Which of P, Q, G, T1 and T2 are needed: one Si–H σ bond and one Si–S π bond of silanethione with its Si–H4 bond stretched to 2.60 Å

Silanethione (H₂SSi, SMILES S=[SiH2]), with its Si–H4 bond stretched from 1.45 to 2.60 Å. Bond lengths in Å: S–Si 1.98. We keep 4 electrons in 5 localized RHF/6-31G* orbitals, and freeze the other 28. Filled in the mean field: 1 = σ(Si–H4), 2 = π(S–Si). Empty: 3 = π*(S–Si), 4 = σ*(Si–H4), 5 = outer σ(Si–H4). Outer orbitals lie beyond the valence shells.

H = Σ h_pq E_pq + ½ Σ (pq|rs)(E_pq E_rs − δ_qr E_ps), where E_pq = a_p†a_q + b_p†b_q, and a and b annihilate up and down electrons. Our bounds are for this finite model, defined by these rounded integrals, with h_pq = h_qp, (pq|rs) = (qp|rs) = (rs|pq) and all others zero. All energies are in millihartree.
h11 = −1162, h22 = −1139, h33 = −967, h44 = −1009, h55 = −245, h14 = −39, h15 = 37, h23 = 11, h45 = 23
(11|11) = 400, (11|22) = 181, (11|33) = 239, (11|44) = 376, (11|55) = 340, (22|22) = 388, (22|33) = 301, (22|44) = 214, (22|55) = 212, (33|33) = 335, (33|44) = 259, (33|55) = 230, (44|44) = 379, (44|55) = 350, (55|55) = 361
(12|12) = 3, (13|13) = 17, (14|14) = 128, (15|15) = 44, (23|23) = 71, (24|24) = 4, (25|25) = 8, (34|34) = 15, (35|35) = 5, (45|45) = 85
(11|14) = −47, (11|15) = −25, (11|23) = −39, (11|45) = 95, (22|14) = 44, (22|15) = −7, (22|23) = 60, (22|45) = −24, (33|14) = 65, (33|15) = −4, (33|23) = −23, (33|45) = −10, (44|14) = −40, (44|15) = −41, (44|23) = −30, (44|45) = 90, (55|14) = −75, (55|15) = −60, (55|23) = −13, (55|45) = 96
(12|13) = −7, (12|24) = 3, (12|25) = −1, (12|34) = −6, (12|35) = 1, (13|24) = −5, (13|25) = −1, (13|34) = 15, (13|35) = −3, (14|15) = 44, (14|23) = −15, (14|45) = −64, (15|23) = −1, (15|45) = −41, (23|45) = −9, (24|25) = −2, (24|34) = −4, (25|35) = 1, (34|35) = −3

We want the energy E of the lowest singlet to within 0.4. In which order should the standard conditions be added, and which make others redundant? The variational 2-RDM (two-electron reduced density matrix) lower bound, or bootstrap, is a semidefinite program. Its unknowns are the one- and two-body moments (expectation values), and it minimizes ⟨H⟩ under conditions that the true state meets. The moments that it finds, the minimizer, need not be those of any state. They can be taken real, and averaged over spin rotations and the changes of orbitals' signs that leave H unchanged. They obey the sum rules ⟨N⟩ = 4, ⟨E_pq N⟩ = 4⟨E_pq⟩ and ⟨S²⟩ = 0, with ⟨b_p†a_q S₊⟩ = 0 since S₊ = Σ a_p†b_p annihilates a singlet. The usual conditions are ⟨O†O⟩ ≥ 0 for every O that removes two electrons (the P condition), adds two (Q) or moves one (G), and each splits into a singlet and a triplet block by the spin of O. We start with Q alone. We leave aside doublet T2, which is by far the largest block. At each step we try several further conditions, and keep the cheapest that meets the target, or else the cheapest that gains at least two thirds as much as the best.

For orbital 1, say, α1 = a1†a1, β1 = b1†b1, α1′ = 1 − α1, n1 = E11, m1 = 2 − n1, S1 is its spin, and d1 projects on double occupation. A configuration lists the number of electrons in each orbital. The upper bound comes from a trial state, here the lowest singlet eigenvector, at −3146.845. Its main configurations, with their weights rounded down, are 22000 89.3%, 02020 7.0%, 20200 2.2%, 21100 0.51%, 11110 0.37%, 00220 0.20%. Numbers are computed in floating point unless they are called proved. Proved bounds are rounded outwards. Unproved energies and gains can be off by 1 in their last digit, as we round them so that they add up. Working uses the printed numbers, an expectation value given without working uses the unrounded moments, and a 0 may be a small number rounded.

Step 1. Q alone gives −4825.613, which leaves a gap of 1678.768. We show a few of the moments, rounded, in units of 10⁻³. We mostly pick ones that differ a lot from the trial state's, or that a test below depends on.
moment | meaning | trial state | minimizer
d3 | π*(S–Si) doubly occupied | 25 | −1989
n3n5 | electrons in π*(S–Si) times electrons in outer σ(Si–H4) | 0 | 5471
n4n5 | electrons in σ*(Si–H4) times electrons in outer σ(Si–H4) | 1 | −1823
S3·S5 | spin correlation of π*(S–Si) and outer σ(Si–H4) | 0 | −1864
E41 | an electron from σ(Si–H4) to σ*(Si–H4) | 4 | 186
E54 | an electron from σ*(Si–H4) to outer σ(Si–H4) | 10 | −1013
E41n5 | an electron from σ(Si–H4) to σ*(Si–H4), times electrons in outer σ(Si–H4) | 1 | 377
Against the trial state, the minimizer changes the terms of H that move no electrons by −885.15. Among the others, it saves most on moving an electron from σ*(Si–H4) to outer σ(Si–H4) (−688.77).

To find the numbered tests, we scan thousands of simple inequalities at the minimizer, and pick a few that it breaks, favouring short ones with a large estimated gain.

(1) This tests the amplitude for moving an electron from σ(Si–H4) to σ*(Si–H4) with the P operators u = a4b5 and v = a1b5.
⟨u†u⟩ = ⟨α4β5⟩ = −457, which is already impossible
⟨v†v⟩ = ⟨α1β5⟩ = ⟨β5 − α1′β5⟩ = −249 − 43 = −292, which is already impossible
⟨u†v⟩ = ⟨a4†a1β5⟩ = 94
For O = 2u − v, ⟨O†O⟩ = 4(−457) + (−292) − 4(94) = −2496, which is impossible. The trial state gives 0.4.

(2) This tests the amplitude for moving an electron from σ*(Si–H4) to outer σ(Si–H4) with the G operators u = a3†a5 and v = a3†a4.
⟨u†u⟩ = ⟨α3′α5⟩ = ⟨α5 − α3α5⟩ = −249 − 747 = −996, which is already impossible
⟨v†v⟩ = ⟨α3′α4⟩ = ⟨α4 − α3α4⟩ = 790 − (−292) = 1082
⟨u†v⟩ = ⟨a5†a4 − a5†a4α3⟩ = −507 − 508 = −1015
For O = 2u + v, ⟨O†O⟩ = 4(−996) + 1082 + 4(−1015) = −6962, which is impossible. The trial state gives 96.

Erdahl's T1 condition is ⟨O†O + OO†⟩ ≥ 0 for any sum O of products of three annihilators. The three-body terms cancel. T2 is like T1, but for products of a creator followed by two annihilators. Doublet or quartet limits O to that spin.
A condition's cost is its number of Lagrange multipliers: one for an equation or inequality, and r(r + 1)/2 for each spin block with r rows, which makes 1000 for P, Q and G. Its least eigenvalue is that of its matrix at the current minimizer, in the moments' units, with a row for each distinct product of operators. Its gain is the rise in the bound when we add it and solve again.
condition | cost | least eigenvalue | gain
singlet P | 120 | −1993 | 1437.432
triplet P | 55 | −499 | 1028.738
singlet G | 325 | −5974 | 1664.289
triplet G | 325 | −2989 | 1595.641
doublet T1 | 820 | −1993 | 875.893
quartet T1 | 55 | −499 | 1028.738
quartet T2 | 1275 | −2991 | 1112.115
We keep singlet P, and the gap falls to 241.336.

Step 2.
moment | meaning | trial state | minimizer
m1 | holes in σ(Si–H4) | 153 | 642
n4 | electrons in σ*(Si–H4) | 151 | 629
E41 | an electron from σ(Si–H4) to σ*(Si–H4) | 4 | 37
E41n5 | an electron from σ(Si–H4) to σ*(Si–H4), times electrons in outer σ(Si–H4) | 1 | 1332
E51E45 | electrons from σ(Si–H4) to outer σ(Si–H4) and from outer σ(Si–H4) to σ*(Si–H4) | 1 | −1345
With K = n3 + n4 + n5 electrons excited, ⟨K(K − 1)⟩/⟨K⟩ would be 1 for double excitations alone. It is 1.06 in the trial state and 1.35 in the minimizer, whose excitations come in larger bunches.

(3) This tests the amplitude for moving an electron from σ(Si–H4) to σ*(Si–H4) with the G operators u = β5, v = a1†a4 and w = b1†b4.
⟨u†u⟩ = ⟨β5⟩ = 7
⟨v†v⟩ = ⟨α1′α4⟩ = 288
⟨w†w⟩ = ⟨β1′β4⟩ = 288
⟨u†v⟩ = ⟨a4†a1β5⟩ = 220
⟨u†w⟩ = ⟨b4†b1β5⟩ = 446
⟨v†w⟩ = ⟨a1†b4†b1a4⟩ = −8
For O = 2u − v − w, ⟨O†O⟩ = 4(7) + 288 + 288 − 4(220) − 4(446) + 2(−8) = −2076, which is impossible. The trial state gives 150.

(4) This tests the amplitude for moving an electron from σ(Si–H4) to σ*(Si–H4) with the P operators u = a1a5 and v = a4a5.
⟨u†u⟩ = ⟨α1α5⟩ = ⟨α5 − α1′α5⟩ = 7 − 63 = −56, which is already impossible
⟨v†v⟩ = ⟨α4α5⟩ = 30
⟨u†v⟩ = ⟨a4†a1α5⟩ = 446
For O = u − v, ⟨O†O⟩ = −56 + 30 − 2(446) = −918, which is impossible. The trial state gives 0.

condition | cost | least eigenvalue | gain
triplet P | 55 | −462 | 217.538
singlet G | 325 | −1284 | 236.438
triplet G | 325 | −240 | 217.740
doublet T1 | 820 | −685 | 239.939
quartet T1 | 55 | −462 | 217.538
quartet T2 | 1275 | −674 | 240.739
We keep triplet P, and the gap falls to 23.798.

Step 3.
moment | meaning | trial state | minimizer
m1n3 | holes in σ(Si–H4) times electrons in π*(S–Si) | 15 | 289
m2n4 | holes in π(S–Si) times electrons in σ*(Si–H4) | 14 | 286
E32² | a pair from π(S–Si) to π*(S–Si) | −307 | −539
E31E42 | electrons from σ(Si–H4) to π*(S–Si) and from π(S–Si) to σ*(Si–H4) | 71 | −569
E41E32 | electrons from σ(Si–H4) to σ*(Si–H4) and from π(S–Si) to π*(S–Si) | 51 | 974
⟨K(K − 1)⟩/⟨K⟩ is 2.80, against 1.06 in the trial state.

(5) This tests the amplitude for moving a pair from σ(Si–H4) to σ*(Si–H4) with the G operators u = a1†a4, v = b2†b3 and w = b4†b1.
⟨u†u⟩ = ⟨α1′α4⟩ = 72
⟨v†v⟩ = ⟨β2′β3⟩ = 80
⟨w†w⟩ = ⟨β1β4′⟩ = ⟨1 − β1′ − β4 + β1′β4⟩ = 1000 − 73 − 72 + 72 = 927
⟨u†v⟩ = ⟨a4†b2†b3a1⟩ = −1
⟨u†w⟩ = ⟨a4†b4†b1a1⟩ = −282
⟨v†w⟩ = ⟨−b3†b4†b2b1⟩ = 257
For O = 2u − 2v + w, ⟨O†O⟩ = 4(72) + 4(80) + 927 − 8(−1) + 4(−282) − 4(257) = −613, which is impossible. The trial state gives 299.

(6) This tests the amplitude for moving two electrons from σ(Si–H4) and π(S–Si) to π*(S–Si) and σ*(Si–H4) with the T2 operators u = b1†a1a2, v = b4†a1a3 and w = b1†a3a4, writing (u,v) for ⟨u†v + vu†⟩.
(u,u) = ⟨α1β1′α2 + α1′β1α2′⟩ = ⟨β1′ − α1′β1′ + α1′α2′ − β1′α2′⟩ = 73 − 86 + 72 − 59 = 0
(v,v) = ⟨α1α3β4′ + α1′α3′β4⟩ = ⟨α3 − α1′α3 + α1′β4 − α3β4⟩ = 80 − 72 + 72 − 59 = 21
(w,w) = ⟨β1′α3α4 + β1α3′α4′⟩ = ⟨1 − β1′ − α3 − α4 + β1′α3 + β1′α4 + α3α4⟩ = 1000 − 73 − 80 − 72 + 72 + 72 + 72 = 991
(u,v) = ⟨−a2†b4†b1a3⟩ = 1
(u,w) = ⟨a3†a4†a2a1⟩ = −257
(v,w) = ⟨a4†b4†b1a1⟩ = −282
For O = 3u + 2v + w, (O,O) = 9(0) + 4(21) + 991 + 12(1) + 6(−257) + 4(−282) = −1583, which is impossible. The trial state gives 254.

condition | cost | least eigenvalue | gain
singlet G | 325 | −384 | 19.556
triplet G | 325 | −28 | 0.741
doublet T1 | 820 | −171 | 22.560
quartet T1 | 55 | 0 | 0.000
quartet T2 | 1275 | −171 | 23.204
The last addition has cut the gain of triplet G from 217.740 to 0.741. We keep singlet G, and the gap falls to 4.242.

Step 4. The unit is now 10⁻⁴.
moment | meaning | trial state | minimizer
m1m2 | holes in σ(Si–H4) times holes in π(S–Si) | 137 | 1336
n3n4 | electrons in π*(S–Si) times electrons in σ*(Si–H4) | 136 | 1329
S1·S3 | spin correlation of σ(Si–H4) and π*(S–Si) | −3 | 47
E32² | a pair from π(S–Si) to π*(S–Si) | −3074 | −3694
E31E42 | electrons from σ(Si–H4) to π*(S–Si) and from π(S–Si) to σ*(Si–H4) | 707 | 3071
Against the trial state, the minimizer changes the terms of H that move no electrons by +4.68. Among the others, it saves most on moving a pair from π(S–Si) to π*(S–Si) (−4.40), then two electrons from σ(Si–H4) and π(S–Si) to π*(S–Si) and σ*(Si–H4) (−2.54).
⟨K(K − 1)⟩/⟨K⟩ is 2.10, against 1.06 in the trial state.

(7) This tests the amplitude for moving two electrons from σ(Si–H4) and π(S–Si) to π*(S–Si) and σ*(Si–H4) with the T2 operators u = b1†a1b3, v = b2†a2b3 and w = a4†a1a2.
(u,u) = ⟨α1β1′β3 + α1′β1β3′⟩ = ⟨α1′ − α1′β1′ − α1′β3 + β1′β3⟩ = 760 − 758 − 351 + 319 = −30, which is already impossible
(v,v) = ⟨α2β2′β3 + α2′β2β3′⟩ = ⟨α2′ − α2′β2′ − α2′β3 + β2′β3⟩ = 411 − 362 − 365 + 411 = 95
(w,w) = ⟨α1α2α4′ + α1′α2′α4⟩ = ⟨1 − α1′ − α2′ − α4 + α1′α2′ + α1′α4 + α2′α4⟩ = 10000 − 760 − 411 − 752 + 319 + 752 + 318 = 9466
(u,v) = ⟨−a1†b2†b1a2⟩ = −29
(u,w) = ⟨a4†b3†b1a2⟩ = 1118
(v,w) = ⟨−a4†b3†b2a1⟩ = −700
For O = 12u − v − w, (O,O) = 144(−30) + 95 + 9466 − 24(−29) − 24(1118) + 2(−700) = −22295, which is impossible. The trial state gives 4844.

(8) This tests the amplitude for moving a pair from π(S–Si) to π*(S–Si) with the G operators u = b2†a3, v = b3†a2 and w = b4†a1.
⟨u†u⟩ = ⟨β2′α3⟩ = 365
⟨v†v⟩ = ⟨α2β3′⟩ = ⟨1 − α2′ − β3 + α2′β3⟩ = 10000 − 411 − 411 + 365 = 9543
⟨w†w⟩ = ⟨α1β4′⟩ = ⟨1 − α1′ − β4 + α1′β4⟩ = 10000 − 760 − 752 + 752 = 9240
⟨u†v⟩ = ⟨−a3†b3†b2a2⟩ = 1847
⟨u†w⟩ = ⟨−a3†b4†b2a1⟩ = −1118
⟨v†w⟩ = ⟨−a2†b4†b3a1⟩ = −66
For O = 12u − 2v + w, ⟨O†O⟩ = 144(365) + 4(9543) + 9240 − 48(1847) + 24(−1118) − 4(−66) = −15252, which is impossible. The trial state gives 3783.

condition | cost | least eigenvalue | gain
triplet G | 325 | −525 | 2.395
doublet T1 | 820 | −491 | 3.929
quartet T1 | 55 | 0 | 0.000
quartet T2 | 1275 | −525 | 4.113
The last addition has raised the gain of triplet G from 0.741 to 2.395. We keep doublet T1, and the gap falls to 0.313.

That meets the target. Have later blocks made earlier ones redundant? We try without each, as long as one of P, Q and G stays whole to keep the moments bounded.
without | cost saved | gap
singlet Q | 120 | 0.314
triplet Q | 55 | 0.313
singlet P | 120 | 2.874
triplet P | 55 | 0.374
singlet G | 325 | 1.238
doublet T1 | 820 | 4.242
We drop singlet Q, the most costly that the target can spare.

without | cost saved | gap
triplet Q | 55 | 0.314
singlet G | 325 | 1.271
doublet T1 | 820 | 8.786
We drop triplet Q.

without | cost saved | gap
singlet G | 325 | 1.271
doublet T1 | 820 | 8.786
The target needs each of these.

T2′ extends T2 by letting each of its two squares add its own single annihilators, on any of the same orbitals, to O.
We are left with singlet P, triplet P, singlet G and doublet T1, which cost 1320 and leave 0.314. For comparison, P, Q and G leave 1.847, and all nine blocks leave 0.100. Adding all of T2′ to those, at a cost of 10455, would leave 0.013.

For the conditions that we kept, the Lagrange multipliers write H as a constant plus terms with nonnegative expectation values (a sum-of-squares certificate, too long to print). Rounding them and the trial state, checking in exact arithmetic and rounding the result outwards proves −3147.159 ≤ E ≤ −3146.845.
Evaluating the certificate in the trial state shows where the remaining gap is, rounded so as to add up: 0.039 in singlet P, 0.020 in triplet P, 0.063 in singlet G and 0.192 in doublet T1.